Certified bond orders and spin correlations of [5]radialene in the Pariser–Parr–Pople model

The molecule is C₁₀H₁₀, with the SMILES C=C1C(=C)C(=C)C(=C)C1=C. Its 10 carbons, numbered in that order, have one π orbital each, and the 10 bonds are 1–2–3–4, 5–6, 7–8, 9–10, 2–9, 3–5, 5–7 and 7–9. The Hamiltonian is H = −Σ tᵢⱼhᵢⱼ + U Σ nᵢ↑nᵢ↓ + Σ Vᵢⱼ(nᵢ − 1)(nⱼ − 1), where hᵢⱼ = Σσ (c†ᵢσ cⱼσ + h.c.) hops along a bond. The hopping tᵢⱼ is 2.2 eV on 2–3, 2–9, 3–5, 5–7 and 7–9, and 2.6 eV on the other bonds, with U = 11.26 eV. The geometry is idealized as flat, with bonds of 1.4 Å, regular rings and radial bonds from the rings. The last sum has each pair of atoms once. At r Å apart, Vᵢⱼ is Ohno's form U/√(1 + (Ur/14.4)²) rounded to 0.01 eV, which at the shortest distances gives 7.59 eV at 1.40 Å, 5.54 eV at 2.265 Å and 5.14 eV at 2.49 Å.

Consider the lowest state of this finite lattice model with 10 π electrons and total spin S = Sᶻ = 0, or the equal mixture if there are several. We bound its expectation values of eight local operators X, such as h₁₂, n₁↑n₁↓ and S₁·S₂. A bond's order is ⟨hᵢⱼ⟩/2.

Bounds are rounded outwards (lower ones down, upper ones up). Ratios and percentages come from the printed numbers.

The Hückel levels are −5.606, −3.367 (twice), −1.371 (twice), 1.206, 2.008 (twice) and 4.931 (twice) eV, so 10 free electrons close a shell below a gap of 2.577 eV. A Lanczos vector of spin 0 over 63,504 determinants shows that the lowest singlet has ⟨H⟩ ≤ −21.7599 eV, against −20.1484 eV for the best determinant found, a correlation energy of 1.6115 eV. So that singlet's ⟨X⟩ lies between the least and greatest values over all moments that obey its ceiling on ⟨H⟩, make ⟨A†B⟩ a positive semidefinite matrix, and have ⟨A†Z⟩ = 0 for Z = Σnᵢ − 10 and the total Sᶻ and S⁺. They are also invariant under spin rotations and the 10 permutations of the atoms that preserve H. A and B run over 1, cᵢσ, nᵢ, nᵢ↑nᵢ↓, cᵢ↑cᵢ↓ and the spins Sᵢ and the families below, together with adjoints, spin-rotated images and i ↔ j.

level | added | moments | ⟨H⟩ ≥ | room under the ceiling | room/correlation energy | seconds for all X
1 | nᵢ↓cᵢ↑ on the 10 atoms | 66 | −25.0072 | 3.2473 | 202% | 1.9
2 | c†c and cc on all 45 pairs (the D, Q and G conditions); Sᶻᵢcⱼ↑ + S⁻ᵢcⱼ↓ on the 10 bonds | 406 | −21.9326 | 0.1727 | 11% | 57
3 | nᵢcⱼ↑ on the 10 bonds; c†ⱼ↓cᵢ↑cᵢ↓ on the 10 bonds; Sᶻᵢcₖ↑ + S⁻ᵢcₖ↓ on the 15 pairs i, k two bonds apart | 729 | −21.8962 | 0.1363 | 8.5% | 110
4 | stationarity conditions, ⟨[H, A†B]⟩ = 0, true of any eigenstate, for A and B of the form cᵢ↑ or nᵢ↓cᵢ↑ | 742 | −21.8962 | 0.1363 | 8.5% | 110

Each end of each interval on ⟨X⟩ has its own verified certificate.

X | free electrons | level 1 | level 2 | level 3 | level 4 | symmetry-averaged trial state
h₁₂ | 1.739 | [0.91, 1.98] | [1.53, 1.80] | [1.559, 1.783] | [1.583, 1.759] | 1.707
h₂₃ | 0.687 | [0.13, 1.14] | [0.47, 0.74] | [0.486, 0.718] | [0.544, 0.665] | 0.580
h₁₂ − h₂₃ | 1.052 | [−0.21, 1.82] | [0.82, 1.31] | [0.852, 1.285] | [0.929, 1.199] | 1.127
n₁↑n₁↓ | 0.248 | [0.01, 0.37] | [0.117, 0.205] | [0.123, 0.200] | [0.134, 0.189] | 0.165
n₂↑n₂↓ | 0.252 | [0.05, 0.44] | [0.147, 0.230] | [0.156, 0.228] | [0.168, 0.216] | 0.193
S₁·S₂ | −0.284 | [−0.63, 0.63] | [−0.461, −0.353] | [−0.453, −0.358] | [−0.446, −0.366] | −0.410
S₁·S₃ | −0.00001 | [−0.62, 0.51] | [−0.002, 0.068] | [0.000, 0.060] | [0.000, 0.060] | 0.029
S₂·S₃ | −0.044 | [−0.49, 0.61] | [−0.108, −0.017] | [−0.098, −0.021] | [−0.096, −0.022] | −0.052

Level 2 proves that bond 1–2 has a higher order than 2–3, that the interaction lowers ⟨n₁↑n₁↓⟩, that the interaction lowers ⟨S₁·S₂⟩ and that the interaction lowers ⟨n₂↑n₂↓⟩. At these digits no level proves that the spins on atoms 1 and 3 are ferromagnetically correlated, as in the trial state. Subtracting level 4's intervals of h₁₂ and h₂₃ would give [0.918, 1.215], 1.10 times as wide as bounding the difference itself. Stationarity narrows the intervals by 0% for S₁·S₃ up to 48% for h₂₃.

A worse trial state raises the ceiling. At level 3 the interval for h₂₃ then grows like this:

ceiling raised by | room | interval | width/√room
0 | 0.1363 | [0.486, 0.718] | 0.63
0.1 | 0.2363 | [0.448, 0.752] | 0.63
0.4 | 0.5363 | [0.367, 0.822] | 0.62
2 | 2.1363 | [0.124, 1.004] | 0.60

From the first row to the third, the width goes as the room to the power 0.49, near the ½ expected if the least energy at fixed ⟨X⟩ is quadratic in ⟨X⟩.